When does the well r²e^(−r) + 12e^(−4r) first bind in the s wave? Pointwise and averaged bounds

Take H = −∇² − g v(r) (ħ = 1, mass ½) in the continuum in three dimensions, with v(r) = r²e^(−r) + 12e^(−4r). Bound states with ℓ = 0 appear at g = g₁, g₂, …. Write the radial function at zero energy as f/r, and bound g₁ by iterating from f₀ = 1. Compare the start 1 − e^(−r), and the case of v multiplied by e^(−r).

Bounds are rounded outwards (lower ones down, upper ones up), and Temple's parameter ρ is rounded down. Errors and gaps come from the printed numbers.

Let h = Gf be the bounded solution of −h″ = v f with h(0) = 0. G has a positive kernel and eigenvalues 1/gⱼ, so g₁ lies between the extremes of f/Gf for any positive f (Collatz–Wielandt). Put fₙ₊₁ = Gfₙ.

v f₀ = r²e^(−r) + 12e^(−4r)
f₁ = 27/4 − (6 + 4r + r²)e^(−r) − 3e^(−4r)/4
f₀/f₁ has its minimum 1/(27/4) = 4/27 ≈ 0.14815 at r = ∞, and diverges at r = 0.
v f₁ = 27r²e^(−r)/4 − (6r² + 4r³ + r⁴)e^(−2r) + 81e^(−4r) − (72 + 48r + 51r²/4)e^(−5r) − 9e^(−8r)
f₂ = 1381059/40000 − (81/2 + 27r + 27r²/4)e^(−r) + (57/8 + 21r/2 + 27r²/4 + 2r³ + r⁴/4)e^(−2r) − 81e^(−4r)/16 + (4713/1250 + 291r/125 + 51r²/100)e^(−5r) + 9e^(−8r)/64
f₁/f₂ has its minimum (27/4)/(1381059/40000) = 30000/153451 ≈ 0.19550 at r = ∞, and has its maximum, from the slopes, 5/(12351/1000) = 5000/12351 ≈ 0.40483 at r = 0. Then f₃ and f₄ are found in the same way, but not written out.

G is symmetric, so aᵢ₊ⱼ = ∫₀^∞ v fᵢ fⱼ dr depends only on i + j, and each aₖ/aₖ₊₁ is a Rayleigh quotient above g₁.
a₀ = 2 + 3 = 5
a₁ = 27/2 − 3/2 − 3/2 − 3/4 + 81/4 − 72/5 − 48/25 − 51/250 − 9/8 = 12351/1000 = 12.351, a₀/a₁ = 5000/12351 ≈ 0.4048255
a₂ = 26618411/486000 ≈ 54.77039, a₁/a₂ = 6002586/26618411 ≈ 0.2255050
a₃ ≈ 258.55352, a₂/a₃ ≈ 0.2118339
a₄ ≈ 1230.3126, a₃/a₄ ≈ 0.2101527

Temple's inequality needs a number ρ ≤ g₂. Here Tr G = ∫ r v dr = 27/4 = 6.75, so g₁ ≤ a₁/a₂ ≤ 0.2256 gives g₂ ≥ 1/(27/4 − 1/0.2256) ≥ 0.431. With ρ = 0.431, g₁ ≥ (ρaₖ₊₁ − aₖ)/(ρaₖ₊₂ − aₖ₊₁) if the numerator is positive, and k = 0 gives about 0.323281/11.2550. The row for fₙ gives the extremes of fₙ₋₁/fₙ, and then Temple's lower and Rayleigh's upper bound from the unrounded moments up to a₂ₙ, each pair with its relative gap.

iterate | least ratio | greatest | gap/g₁ | Temple | Rayleigh | gap/g₁
f₁ | 0.148 | none | open | 0.028 | 0.226 | 94%
f₂ | 0.195 | 0.405 | 100% | 0.2085 | 0.21016 | 0.79%
f₃ | 0.2070 | 0.226 | 9.1% | 0.209844 | 0.2098790 | 0.017%
f₄ | 0.20936 | 0.2119 | 1.2% | 0.20987169 | 0.20987253 | 0.00040%

A validated node count gives 0.209872362 < g₁ < 0.209872363, and g₂ ≈ 1.314. Measured from the middle of that interval, the last step divided the least ratio's error by 5.6 and Rayleigh's by 40. Knowing g₂ ≥ 1.31 would raise Temple's bound at f₂ to 0.209831, and cut its error from 0.65% to 0.020%.

Starting instead from f₀ = 1 − e^(−r):
v f₀ = r²e^(−r) − r²e^(−2r) + 12e^(−4r) − 12e^(−5r)
f₁ = 1179/200 − (6 + 4r + r²)e^(−r) + (3/8 + r/2 + r²/4)e^(−2r) − 3e^(−4r)/4 + 12e^(−5r)/25
f₀/f₁ has its minimum 1/(1179/200) = 200/1179 ≈ 0.16964 at r = ∞, and has its maximum, from the slopes, 1/(47/20) = 20/47 ≈ 0.42553 at r = 0. Then f₂ is found in the same way, but not written out.
a₀ = 2 − 1/2 + 2/27 + 3 − 24/5 + 2 = 479/270 ≈ 1.774074
a₁ ≈ 8.032646, a₀/a₁ ≈ 0.2208580
a₂ ≈ 37.96839, a₁/a₂ ≈ 0.2115614
So a₁/a₂ gives g₁ ≤ 0.2116, an error of 0.82% instead of 7.7%, and f₁/f₂ lies between 0.2022 and 0.241, a gap of 18% instead of 100%.

For v multiplied by e^(−r), from f₀ = 1:
v f₀ = r²e^(−2r) + 12e^(−5r)
f₁ = 171/200 − (3/8 + r/2 + r²/4)e^(−2r) − 12e^(−5r)/25
f₀/f₁ has its minimum 1/(171/200) = 200/171 ≈ 1.1696 at r = ∞, and diverges at r = 0. Then f₂ is found in the same way, but not written out.
a₀ = 1/4 + 12/5 = 53/20 = 2.65
a₁ = 171/800 − 3/256 − 3/256 − 3/512 + 513/250 − 9/14 − 6/49 − 174/8575 − 72/125 = 19204827/21952000 ≈ 0.8748555, a₀/a₁ = 58172800/19204827 ≈ 3.029072
a₂ ≈ 0.41393016, a₁/a₂ ≈ 2.113534
a₃ ≈ 0.20740831, a₂/a₃ ≈ 1.995726
a₄ ≈ 0.10541169, a₃/a₄ ≈ 1.967603
Tr G² ≈ 0.28912 and g₁ ≤ a₁/a₂ ≤ 2.114 allow ρ = 3.91. Temple's quotient at f₂ is about 0.397036/0.204751, so the moments give 1.939 ≤ g₁ ≤ 1.968, while f₁/f₂ lies between 1.67 and 3.03. These gaps are 1.5% and 69% of the node count's g₁ ≈ 1.957.